Bottom of the lowest band, from local energies, in a tetragonal lattice with space group P4₂/mmc

A particle in the infinite continuum has H = −∇² + V, where

V = 0.8 C₁ + 0.6 C₂
C₁ = cos x + cos y
C₂ = cos x cos z − cos y cos z

The coordinates are the phases bᵢ·r of the cell's reciprocal basis, so ∇² = ∂x² + ∂y² + 0.75∂z², with energies in units of ħ²b₁²/2m. Reciprocal vectors G = (h, j, l) have integer entries, and |G|² = h² + j² + 0.75l². Bound the least energy E₀, which is measured from V's mean.

Bounds are rounded outwards (lower ones down, upper ones up). Percentages come from the printed numbers.

Term by term V ≥ −(0.8×2 + 0.6×2) = −2.8, and subdividing the cell proves V ≥ v = −1.61. To improve on E₀ ≥ −1.61, write H = (∇ + ∇S)†·(∇ + ∇S) + ε, with S real and periodic. Here ε = V + ∇²S − |∇S|² is the local energy of exp(−S). The first term is nonnegative and annihilates exp(−S), so min ε ≤ E₀ ≤ max ε (Barta).

Build S from C₁ and C₂. Each symmetrized wave C below has −∇²C = tC, so its coefficient in ∇Cᵢ·∇Cⱼ is that in CᵢCⱼ times (tᵢ + tⱼ − t)/2.

wave | t | size at most
C₁ | 1 | 2
C₂ | 1.75 | 2
C₃ = cos x cos y | 2 | 1
C₄ = cos 2z | 3 | 1
C₅ = cos 2x + cos 2y | 4 | 2
C₆ = cos 2x cos z − cos 2y cos z | 4.75 | 2
C₇ = cos x cos y cos 2z | 5 | 1
C₈ = cos 2x cos 2z + cos 2y cos 2z | 7 | 2

C₁² = 1 + 2 C₃ + (1/2) C₅, so |∇C₁|² = 1 − (1/2) C₅
C₁C₂ = (1/2) C₆, so ∇C₁·∇C₂ = −(1/2) C₆
C₂² = 1/2 − C₃ + (1/2) C₄ + (1/4) C₅ − C₇ + (1/4) C₈, so |∇C₂|² = 7/8 − (3/4) C₃ + (1/8) C₄ − (1/16) C₅ + (3/4) C₇ − (7/16) C₈

For S = s₁C₁ + s₂C₂, ε has mean −s₁² − 0.875 s₂², and its terms include C₁ times 0.8 − s₁ and C₂ times 0.6 − 1.75 s₂.

The coefficients 0.8 and 12/35 would make ∇²S cancel V. Tuned for a term-by-term estimate, S = 0.33 C₁ + 0.34 C₂ gives
ε = −0.21005 + 0.47 C₁ + 0.005 C₂ + 0.0867 C₃ − 0.01445 C₄ + 0.061675 C₅ + 0.1122 C₆ − 0.0867 C₇ + 0.050575 C₈.
The waves add up to at most 1.5868 in size, so E₀ ≥ −1.797, which is no better than v.

Tuned for the true minimum, S = 0.47 C₁ + 0.2 C₂ gives
ε = −0.2559 + 0.33 C₁ + 0.25 C₂ + 0.03 C₃ − 0.005 C₄ + 0.11295 C₅ + 0.094 C₆ − 0.03 C₇ + 0.0175 C₈.
Subdivision proves −0.732 ≤ ε ≤ 0.67 everywhere.

Since min ε is concave in S, it can be maximized numerically, and then proved by subdivision. The listed waves join S in order of their terms' sizes in the last ε above. The shortfall is measured from the upper end of −0.56675 ≤ E₀ ≤ −0.56674, which Ritz's method and a Schur complement give in 785 fully symmetric functions (the ground state is positive, so it has that symmetry).

waves in S | rounded coefficients of C₁, C₂ | E₀ ≥ | relative shortfall | time
C₁ and C₂ | 0.47, 0.19 | −0.731 | 29% | 0.1 s
+ C₅, C₆ | 0.60, 0.25 | −0.625 | 10% | 0.5 s
+ C₃, C₄, C₇, C₈ | 0.61, 0.25 | −0.606 | 6.9% | 2.3 s
+ 8 more from the previous row's ε | 0.66, 0.27 | −0.581 | 2.5% | 0.7 s
+ 16 more from the previous row's ε | 0.68, 0.29 | −0.5686 | 0.33% | 1.6 s

Add one wave to C₁ and C₂ and optimize again. C₄ with a rounded coefficient of −0.0083 gives E₀ ≥ −0.708 (removing 14% of the shortfall), C₅ with 0.017 gives −0.675 (34%), C₆ with −0.0069 gives −0.726 (3.0%), C₇ with −0.012 gives −0.723 (4.9%) and C₈ with 0.0035 gives −0.707 (15%). C₃ removes little or nothing.

Second-order perturbation theory gives −0.8²×1/1 − 0.6²×(1/2)/1.75 ≈ −0.7429, which is provably too low, by about 31% of |E₀|.